Two-dimensional H in a cavity of radius 2.5 and in an electric field of 0.2, odd in x: finding a lower bound with a short, complete proof

An electron moves in the xz plane at distance r from a nucleus of charge 1 fixed at the origin. An electric field of 0.2 is parallel to z. A hard wall confines it to r ≤ 2.5. E is the lowest level that is odd in x. In atomic units
  H = −∇²/2 + V, with V = z/5 − 1/r.
A large variational calculation gives a computed E, which guides the searches but is not used in the proofs. The task is to prove a lower bound without a basis set, and to find an upper bound.

The configurations are |z| ≤ r with r ≤ 2.5. The lowest state is unique and has no nodes beyond those that its symmetry forces, so it is χ times a function of r and z, where χ = x. As ∇²χ = 0, ∇²(χf) = χΔf, where Δf = ∇²f + 2∇χ·∇f/χ. Then
  |∇r|² = 1, |∇z|² = 1, ∇r·∇z = z/r, Δr = 3/r, Δz = 0.

The local energy of φ = χ exp(−S) is
  W = Hφ/φ = V + ΔS/2 − |∇S|²/2.
For any state ψ of this form, integration by parts gives ⟨ψ|H − W|ψ⟩ = ∫|∇ψ − ψ∇φ/φ|²/2 ≥ 0, so E ≥ inf W (Barta's inequality). Here S must be finite inside the region. It may have cusps, but no kink across a line, which would add a delta function to W. To be checked by hand, the proof must be short, so allow at most 25 terms in the numerator of W minus a constant, as one fraction in r and z. Limits are for ε → 0⁺. Proved bounds are rounded outwards.

A beam search adds simple terms to S one at a time, within that limit, with constants sized from the variational calculation. At each step it keeps up to three forms of S, judged by their gap to the computed E and the length of the numerator, and in all it tries about 80. The steps below retrace the start of the winning form, and show in hindsight that all but the last fall short of the final bound. Each new term is compared with others that are picked afterwards, from those that do clearly worse, or from the best few of those that are too long for the search.

Start with S = αr + βz + γ ln(2.5 − r), for which
  W = (3α − 2)/(2r) − β²/2 + z/5 − 3γ/(2r(2.5 − r)) − γ/(2(2.5 − r)²) − (α − γ/(2.5 − r))²/2 − βz(α − γ/(2.5 − r))/r.
A search over simple configurations finds a few that bound inf W from above.
  At r = 2.5 − ε, z = ε − 1.5 (at the wall, at 127° to +z), ε²W tends to C₁ = −γ²/2 − γ/2, which must not be negative.
  At r = 1.5, z = −1.5 (along −z), W is W₁ = −α²/2 + αβ + αγ − β²/2 − βγ − γ²/2 + α − 3γ/2 − 29/30.
  At r = 1, z = 1 (along +z), W is W₂ = −α²/2 − αβ + 2αγ/3 − β²/2 + 2βγ/3 − 2γ²/9 + 3α/2 − 11γ/9 − 4/5.
So inf W ≤ W₁/2 + W₂/2 + C₁/2 = −α²/2 + 5αγ/6 − β²/2 − βγ/6 − 11γ²/18 + 5α/4 − 29γ/18 − 53/60 = 5759/25920 − (12α − 10γ − 15)²/288 − (6β + γ)²/72 − (36γ + 41)²/5184. Whatever the coefficients, that is at most 0.223.

Some candidates for a term δf, with all the coefficients optimized (computed):
  f | terms in the numerator | best δ | inf W
  ln(3 + r² − z²) | 36 | 0.0079 | 0.217
  rz | 14 | no gain (meaning under about 1% of what is left to gain)
  r² | 10 | 0.045 | 0.237
  z² | 12 | −0.0019 | 0.216
  r² − z² | 14 | 0.041 | 0.218
Another candidate within the limit, r²/(3 + r), does better at this step. But the winning form has f = r², for which Δf = 8, so that S = αr + βz + γ ln(2.5 − r) + δr².
The winning form has three more terms, r³z, r²z and rz, which raise inf W to about 0.2788 (computed). But no short proof is found beyond this step, so stop here.
This step's optimum has α ≈ 0.317, β ≈ 0.203, γ ≈ −0.958 and δ ≈ 0.0448. To leave room to round the coefficients, aim for E ≥ 0.23. No short proof of that is found, so settle for E ≥ 0.226. The best bound proved along the way is E ≥ 0.23, with S = 31r/100 + z/5 − 19 ln(2.5 − r)/20 + r²/20, but its proof is not short enough to check by hand.

Round the coefficients to fractions one at a time, optimizing the rest again. Repeat with larger denominators, and keep the shortest proof found. With S = 31r/100 + z/5 − 19 ln(2.5 − r)/20 + r²/20,
  ∂S/∂r = 31/100 + r/10 + 19/(20(2.5 − r)) = (345 − 12r − 20r²)/(100(5 − 2r))
  ∂S/∂z = 1/5
  ΔS = 93/(100r) + 2/5 + 57/(20r(2.5 − r)) + 19/(20(2.5 − r)²)
Multiply W − 0.226 by D = 20000r(5 − 2r)², which is positive, one part at a time:
  D(V − 0.226) = −500000 + 287000r + 10400r² + 100000rz − 18080r³ − 80000r²z + 16000r³z
  DΔS/2 = 517500 − 162000r − 42800r² + 16000r³
  D|∇S|²/2 = r(345 − 12r − 20r²)² + 40z(345 − 12r − 20r²)(5 − 2r) + 400r(5 − 2r)²
    = 129025r + 69000z − 16280r² − 30000rz − 12056r³ − 3040r²z + 480r⁴ + 1600r³z + 400r⁵
  N = D(W − 0.226) = 17500 − 4025r − 69000z − 16120r² + 130000rz + 9976r³ − 76960r²z − 480r⁴ + 14400r³z − 400r⁵
Put r = 5v/2 and z = 5v/2 − 5vw, with 0 ≤ v ≤ 1 and 0 ≤ w ≤ 1. Then
  2N = 35000 − 365125v + 1423500v² + 690000vw − 2093250v³ − 3250000v²w + 1087500v⁴ + 4810000v³w − 78125v⁵ − 2250000v⁴w
    = 125(1 − w)N₁ + 125wN₂
  N₁ = 280 − 2921v + 11388v² − 16746v³ + 8700v⁴ − 625v⁵
    Its terms come closest to cancelling near v = 0.87, so try simple squares, including some that are small there, and choose among them by linear programming:
    = 5(6 − 31v + 28v²)² + 100(1 − 5v + 4v²)²(1 − v) + 89v²(3 − 4v²)²/3 + 62v³(1 − v)³ + 3v(1 − v)²(1 − v²)(13 + 138v) + 4v⁶/3
  N₂ = 280 + 2599v − 14612v² + 21734v³ − 9300v⁴ − 625v⁵
    Its terms come closest to cancelling near v = 0.6, so try simple squares, including some that are small there, and choose among them by linear programming:
    = (1 − v)(3 − 5v)²(31 + 423v + 20v²) + 125v⁴(1 − v) + 1 + v + 24v³ + 50v⁴
In the final forms, every term is a product of squares and of factors that are nonnegative in the allowed ranges, so W ≥ 0.226 everywhere, and E ≥ 0.226.

For an upper bound, try ψ = χP, with P equal to (2.5 − r) times a polynomial. With the parameters optimized (computed), a constant polynomial gives 0.4000.
For one more term in it, eight candidates are tried. The best, and a few of those that do clearly worse, would give:
  r³: 0.3257
  z²: 0.3795
  r²: 0.3129
  r: 0.3039
  rz: 0.3881
Keep r.
The other seven are tried for the next term, and are listed in the same way:
  r²: 0.3037
  z: 0.2905
  r²z: 0.2991
Keep z.

Take S = 0 and P = (11 − 3r − z)(2.5 − r). By the variational principle E ≤ ⟨WP² + |∇P|²/2⟩/⟨P²⟩, where ⟨X⟩ is the mean of X with weight |χ|². Here
  W = V + ΔS/2 − |∇S|²/2 = z/5 − 1/r
  P² = 3025/4 − 2035r/2 − 275z/2 + 2029r²/4 + 295rz/2 + 25z²/4 − 111r³ − 52r²z − 5rz² + 9r⁴ + 6r³z + r²z²
  |∇P|²/2 = 697/4 + 185z/(4r) − 227r/2 − 5z²/(2r) − 52z + 37r²/2 + 12rz + 3z²/2
Averaged over directions with weight |χ|², z → 0, z² → r²/4 and z³ → 0. The radial integral has the weight r³, with r from 0 to 2.5. Every integrand is then a polynomial.
With the exact means, ⟨P²⟩ ≈ 19.734 and ⟨WP² + |∇P|²/2⟩ = 3863/672, which proves E ≤ 0.2913.

Together, 0.226 ≤ E ≤ 0.2913, a window of 0.0653.